Bound states of a waveguide link with two leads

· · A · · · · · ·
· · B C · · D · ·
· · · E · · F · ·
· G H I J K L M N
· O · P · · Q · ·
R S · T · · U → ·
↓ · · · · · · · ·

A to U are unit squares. Each arrow continues its row or column to infinity. With hard walls, bound the eigenvalues λₙ of −∇² below the continuum.

Bounds are rounded outwards (lower ones down, upper ones up). Gaps and binding energies come from the printed numbers.

The leads are 1 wide, so the continuum's edge is π² = 9.869604. Cutting off the leads and separating these pieces, with Neumann conditions on all sides that aren't entirely wall, can only lower any level that lies below the edge:

piece | size | hard on | levels/π²
A | 1×1 | left, right, top | too high: 1 + (1/2)² = 5/4
BC, RS | 2×1 | left, right | (1/2)² + 0 = 1/4; too high: 1 + 0 = 1
DF | 1×2 | left, right, top | too high: 1 + (1/4)² = 17/16
E, O, Q | 1×1 | left, right | too high: 1 + 0 = 1
G | 1×1 | left, top | (1/2)² + (1/2)² = 1/2; too high: (1/2)² + (3/2)² = 5/2
H | 1×1 | bottom, top | too high: 0 + 1 = 1
I, L | 1×1 | no side | 0 + 0 = 0; too high: 0 + 1 = 1
JK | 2×1 | bottom, top | too high: 0 + 1 = 1
MN | 2×1 | right, bottom, top | too high: (1/4)² + 1 = 17/16
PT | 1×2 | left, right, bottom | too high: 1 + (1/4)² = 17/16
U | 1×1 | left, bottom | (1/2)² + (1/2)² = 1/2; too high: (1/2)² + (3/2)² = 5/2

With six values below 1, at most six levels lie there. Hard walls around GHIJKLMN give 65/64, too high to show binding.

Cut each lead off. A hard wall at the cut raises the levels. A Robin wall with the coefficient κ = √(t − ε), where t is that lead's threshold, can only lower any level that lies below the energy ε. With ε at the edge, finite elements (Lehmann–Goerisch from below, Ritz from above) bracket the count:

lead kept, in widths | Robin levels ≥ | hard levels ≤ | count | time
0 | 6.465, 6.521, 7.691, 8.344, 8.645, 9.407, 11.07 | 6.476, 6.535, 8.646, 9.022, 10.07 | 4 to 6 | 0.8 s
1/2 | 6.471, 6.528, 8.289, 8.646, 8.996, 9.445, 11.05 | 6.474, 6.531, 8.636, 8.670, 9.636, 9.986 | 5 to 6 | 0.8 s
3/2 | 6.472, 6.529, 8.442, 8.646, 9.226, 9.474, 10.60 | 6.474, 6.531, 8.478, 8.648, 9.395, 9.519, 11.08 | 6 | 0.9 s

Putting ε at each level gives the lower bounds below, and trial tails that decay at the rate κ give the upper ones. Binding is the edge minus the upper bound.

n | κ | lower | upper | binding/edge | gap/binding
1 | 1.842 | 6.47264 | 6.47282 | 34.4% | 0.0053%
2 | 1.827 | 6.52976 | 6.52995 | 33.8% | 0.0057%
3 | 1.187 | 8.45965 | 8.45981 | 14.3% | 0.011%
4 | 1.105 | 8.64728 | 8.64745 | 12.4% | 0.014%
5 | 0.7568 | 9.29645 | 9.29663 | 5.81% | 0.031%
6 | 0.613 | 9.49339 | 9.49362 | 3.81% | 0.061%

So exactly six levels lie below the edge. The maps give the trial probabilities in percent (uncertified), with the sign of ψ, or ± where both signs matter.

n = 1, with under 1% in the leads:
 ·  · <1  ·  ·  ·  ·  ·  ·
 ·  · <1 <1  ·  · <1  ·  ·
 ·  ·  ·  5  ·  ·  3  ·  ·
 · <1  5 38  5  4 28  3 <1
 · <1  ·  5  ·  ·  4  ·  ·
<1 <1  · <1  ·  · <1  ·  ·

n = 2, with under 1% in the leads:
  ·   ·  <1   ·   ·   ·   ·   ·   ·
  ·   ·  <1  <1   ·   ·  <1   ·   ·
  ·   ·   ·  −4   ·   ·  +5   ·   ·
  ·  <1  −4 −28  −3  +4 +38  +5  <1
  ·  <1   ·  −4   ·   ·  +5   ·   ·
 <1  <1   ·  <1   ·   ·  <1   ·   ·

n = 3, with 11% in the leads:
  ·   ·  <1   ·   ·   ·   ·   ·   ·
  ·   ·  <1  <1   ·   ·  <1   ·   ·
  ·   ·   ·  <1   ·   ·  <1   ·   ·
  ·  +5  +1  <1  <1  <1  <1  <1  <1
  · +15   ·  <1   ·   ·  <1   ·   ·
+33 +35   ·  <1   ·   ·  <1   ·   ·

n = 4, with under 1% in the leads:
  ·   ·  +8   ·   ·   ·   ·   ·   ·
  ·   · +40 +41   ·   ·  <1   ·   ·
  ·   ·   ·  +9   ·   ·  <1   ·   ·
  ·  <1  <1  −1  <1  <1  <1  <1  <1
  ·  <1   ·  −1   ·   ·  <1   ·   ·
 <1  <1   ·  <1   ·   ·  <1   ·   ·

n = 5, with 34% in the leads:
  ·   ·  <1   ·   ·   ·   ·   ·   ·
  ·   ·  <1  <1   ·   ·  <1   ·   ·
  ·   ·   ·  <1   ·   ·  −1   ·   ·
  ·  <1  <1  <1  <1  <1  −1  <1  <1
  ·  <1   ·  <1   ·   · +16   ·   ·
 <1  <1   ·  <1   ·   · +48   ·   ·

n = 6, with 9% in the leads:
  ·   ·  <1   ·   ·   ·   ·   ·   ·
  ·   ·  <1  <1   ·   ·  <1   ·   ·
  ·   ·   ·  <1   ·   ·  <1   ·   ·
  · +45 +17  ±2  −1  <1  <1  <1  <1
  · +15   ·  <1   ·   ·  <1   ·   ·
 −9  −2   ·  <1   ·   ·  <1   ·   ·